Cutting a C₂₃H₁₇ anion with four hexagons into fragments: lower bounds in the extended Hubbard model

The neutral parent is C₂₃H₁₇, with the SMILES [CH2]c1ccc2cc3cc(C=Cc4ccccc4)ccc3cc2c1. Its 23 carbons, numbered in that order, have one π orbital each, and the 26 bonds are 1–2–…–17, 18–19–20–21–22–23, 2–23, 5–22, 7–20, 9–18 and 12–17. The Hamiltonian is H = −t Σ hᵢⱼ + U Σ nᵢ↑nᵢ↓ + V Σ (nᵢ − 1)(nⱼ − 1), where hᵢⱼ = Σσ (c†ᵢσ cⱼσ + h.c.) hops along a bond. Here t = 1, U = 4 and V = 1.5 on the bonds, so energies are in units of t.

We bound E₀, the lowest energy of this finite lattice model with 24 π electrons, using interacting pieces of at most six atoms.

Bounds are rounded outwards (lower ones down, upper ones up). Gaps and percentages come from the printed numbers.

From above, the best determinant found, which breaks spin symmetry with |n↑ − n↓| up to 0.81, gives −13.586 and a matrix-product state of bond dimension 300 gives E₀ ≤ −16.208, with a hopping energy of −28.2. For a lower bound, put xᵢ = nᵢ − 1 and qᵢ = xᵢ²/2. Since Σxᵢ = 1, the on-site terms equal 4Σqᵢ + 2, and any multiple μ(Σxᵢ − 1) can be subtracted. If H is cut into pieces, E₀ is at least the sum of their lowest eigenvalues, each taken over all electron numbers N and spins S (Anderson's bound).

Start with the bonds. Each term is shared equally among those of the 26 pieces that contain it. Here μ = 3, which leaves a constant of 5. Like pieces share a row.

piece | how many | N, S | energy ≥
−h₁₂ + 4q₁ + (4/3)q₂ − 3x₁ − x₂ + (3/2)x₁x₂ | 1 | 2, 0 | −2.041
−h₂₃ + (4/3)q₂ + 2q₃ − x₂ − (3/2)x₃ + (3/2)x₂x₃ | 16 | 2, 0 | −1.976
−h₃₄ + 2(q₃ + q₄) − (3/2)(x₃ + x₄) + (3/2)x₃x₄ | 7 | 2, 0 | −1.766
−h₅,₂₂ + (4/3)(q₅ + q₂₂) − (x₅ + x₂₂) + (3/2)x₅x₂₂ | 2 | 2, 0 | −2.086

So E₀ ≥ 5 − 2.041 − 16×1.976 − 7×1.766 − 2×2.086 = −45.191. The pieces' ground states disagree: ⟨q₂⟩ is 0.254 in {2, 3} but 0.296 in {1, 2} (the symmetry-averaged trial state has 0.191). Moving a little of a term to the piece where it contributes the higher energy raises the sum.

The next table tunes the shares, then adds a free-electron piece that spans the whole graph (its minimum is −Σ|one-electron levels|), and then lets overlapping pieces trade terms Sᵢ·Sⱼ, xᵢxⱼ and longer hops that cancel in the sum. Each entry has its own tuned μ. A piece that lies inside a larger one is dropped. A linking piece is a bond that those rings miss, with its neighbours if that makes at most six.

pieces | how many | atoms in each | equal | tuned | free piece | trades | gap/hopping energy | seconds
bonds | 26 | 2 | −45.17 | −44.19 | −26.44 | −26.44 | 36% | 5.0
stars (an atom and its neighbours) | 22 | 3–4 | −23.88 | −20.39 | −20.36 | −19.99 | 13% | 11
connected triples | 36 | 3 | −27.16 | −24.26 | −22.26 | −21.79 | 20% | 14
hexagons with linking pieces | 8 | 4–6 | −22.21 | −20.25 | −19.71 | −19.13 | 10% | 29
connected sets of four | 54 | 4 | −26.71 | −20.06 | −20.03 | −19.07 | 10% | 110
bonds with all their neighbours | 25 | 4–6 | −23.50 | −19.44 | −19.43 | −18.27 | 7.3% | 67

For the bonds with all their neighbours, the three steps remove 56%, 0.1% and 16% of the equal shares' gap. The connected sets of four end above the hexagons with linking pieces, although the latter have up to six atoms.

Here is a whole certificate on the hexagons with linking pieces, with the shares from the column “tuned” rounded. Here μ = 1.1, which leaves a constant of 3.1. A piece's slack is its mean in the trial state less its bound.

piece | copies | N, S | energy ≥ | slack
−h₁₂ − 0.7h₂₃ − 0.6h₂,₂₃ + 4q₁ + 3.1q₂ + 0.4q₃ − 1.1x₁ − 0.4x₂ − 0.1x₃ + 1.5x₁x₂ + 0.6x₂x₃ + 0.7x₂x₂₃ | 1 | 6, 0 | −2.048 | 0.246
−0.3h₂₃ − 0.4h₂,₂₃ − (h₃₄ + h₄₅ + h₂₂,₂₃) − 0.8h₅,₂₂ + 0.9q₂ + 3.6q₃ + 4(q₄ + q₂₃) + 2.2(q₅ + q₂₂) − 0.7x₂ − x₃ − 1.1(x₄ + x₂₃) − 0.4x₅ − 0.6x₂₂ + 0.9(x₂x₃ + x₅x₂₂) + 0.8x₂x₂₃ + 1.5(x₃x₄ + x₄x₅ + x₂₂x₂₃) | 1 | 7, 1/2 | −4.102 | 0.948
−(h₅₆ + h₆₇ + h₂₀,₂₁ + h₂₁,₂₂) − 0.2h₅,₂₂ − 0.3h₇,₂₀ + 1.8(q₅ + q₂₀ + q₂₂) + 4(q₆ + q₂₁) + 1.7q₇ − 0.7(x₅ + x₂₀) − 1.1(x₆ + x₂₁) − 0.5(x₇ + x₂₂) + 1.5(x₅x₆ + x₆x₇ + x₂₀x₂₁ + x₂₁x₂₂) + 0.6(x₅x₂₂ + x₇x₂₀) | 1 | 7, 1/2 | −4.590 | 1.179
−(h₇₈ + h₁₈,₁₉ + h₁₉,₂₀) − 0.7h₇,₂₀ − 0.5h₈₉ − 0.4h₉,₁₈ + 2.3q₇ + 3.6q₈ + 0.7q₉ + 3.4q₁₈ + 4q₁₉ + 2.2q₂₀ − 0.6x₇ − (x₈ + x₁₈) − 0.7x₉ − 1.1x₁₉ − 0.4x₂₀ + 1.5(x₇x₈ + x₁₈x₁₉ + x₁₉x₂₀) + 0.9x₇x₂₀ + 0.7x₈x₉ + 0.8x₉x₁₈ | 1 | 7, 1/2 | −4.276 | 0.912
−0.5h₈₉ − 0.9h₉,₁₀ − 0.6h₉,₁₈ − 0.3h₁₀,₁₁ + 0.4(q₈ + q₁₁) + 3.2q₉ + 2.6q₁₀ + 0.6q₁₈ − 0.1(x₈ + x₁₈) − 0.3(x₉ + x₁₁) − 0.6x₁₀ + 0.8x₈x₉ + 1.3x₉x₁₀ + 0.7x₉x₁₈ + 0.6x₁₀x₁₁ | 1 | 6, 0 | −1.993 | 0.416
−0.1(h₉,₁₀ + h₁₁,₁₂) − 0.3h₁₀,₁₁ + 0.1(q₉ + q₁₂) + 0.9(q₁₀ + q₁₁) − 0.1(x₉ + x₁₂) − 0.2(x₁₀ + x₁₁) + 0.2(x₉x₁₀ + x₁₁x₁₂) + 0.3x₁₀x₁₁ | 1 | 6, 0 | −0.513 | 0.123
−0.4h₁₀,₁₁ − 0.9h₁₁,₁₂ − 0.5(h₁₂,₁₃ + h₁₂,₁₇) + 0.5(q₁₀ + q₁₃ + q₁₇) + 2.7q₁₁ + 3q₁₂ − 0.3(x₁₀ + x₁₂) − 0.6x₁₁ − 0.1(x₁₃ + x₁₇) + 0.6x₁₀x₁₁ + 1.3x₁₁x₁₂ + 0.7(x₁₂x₁₃ + x₁₂x₁₇) | 1 | 6, 0 | −1.999 | 0.359
−0.5(h₁₂,₁₃ + h₁₂,₁₇) − (h₁₃,₁₄ + h₁₄,₁₅ + h₁₅,₁₆ + h₁₆,₁₇) + 0.9q₁₂ + 3.5(q₁₃ + q₁₇) + 4(q₁₄ + q₁₅ + q₁₆) − 0.7x₁₂ − (x₁₃ + x₁₇) − 1.1(x₁₄ + x₁₅ + x₁₆) + 0.8(x₁₂x₁₃ + x₁₂x₁₇) + 1.5(x₁₃x₁₄ + x₁₄x₁₅ + x₁₅x₁₆ + x₁₆x₁₇) | 1 | 7, 1/2 | −4.114 | 0.143

So E₀ ≥ 3.1 − 2.048 − 4.102 − 4.590 − 4.276 − 1.993 − 0.513 − 1.999 − 4.114 = −20.535. The slacks add up to 4.326, which is this certificate's gap up to rounding, and 27% of that lies in the piece on {5, 6, 7, 20, 21, 22}. The best entry in the table of all the cuts gives −18.27 ≤ E₀ ≤ −16.208.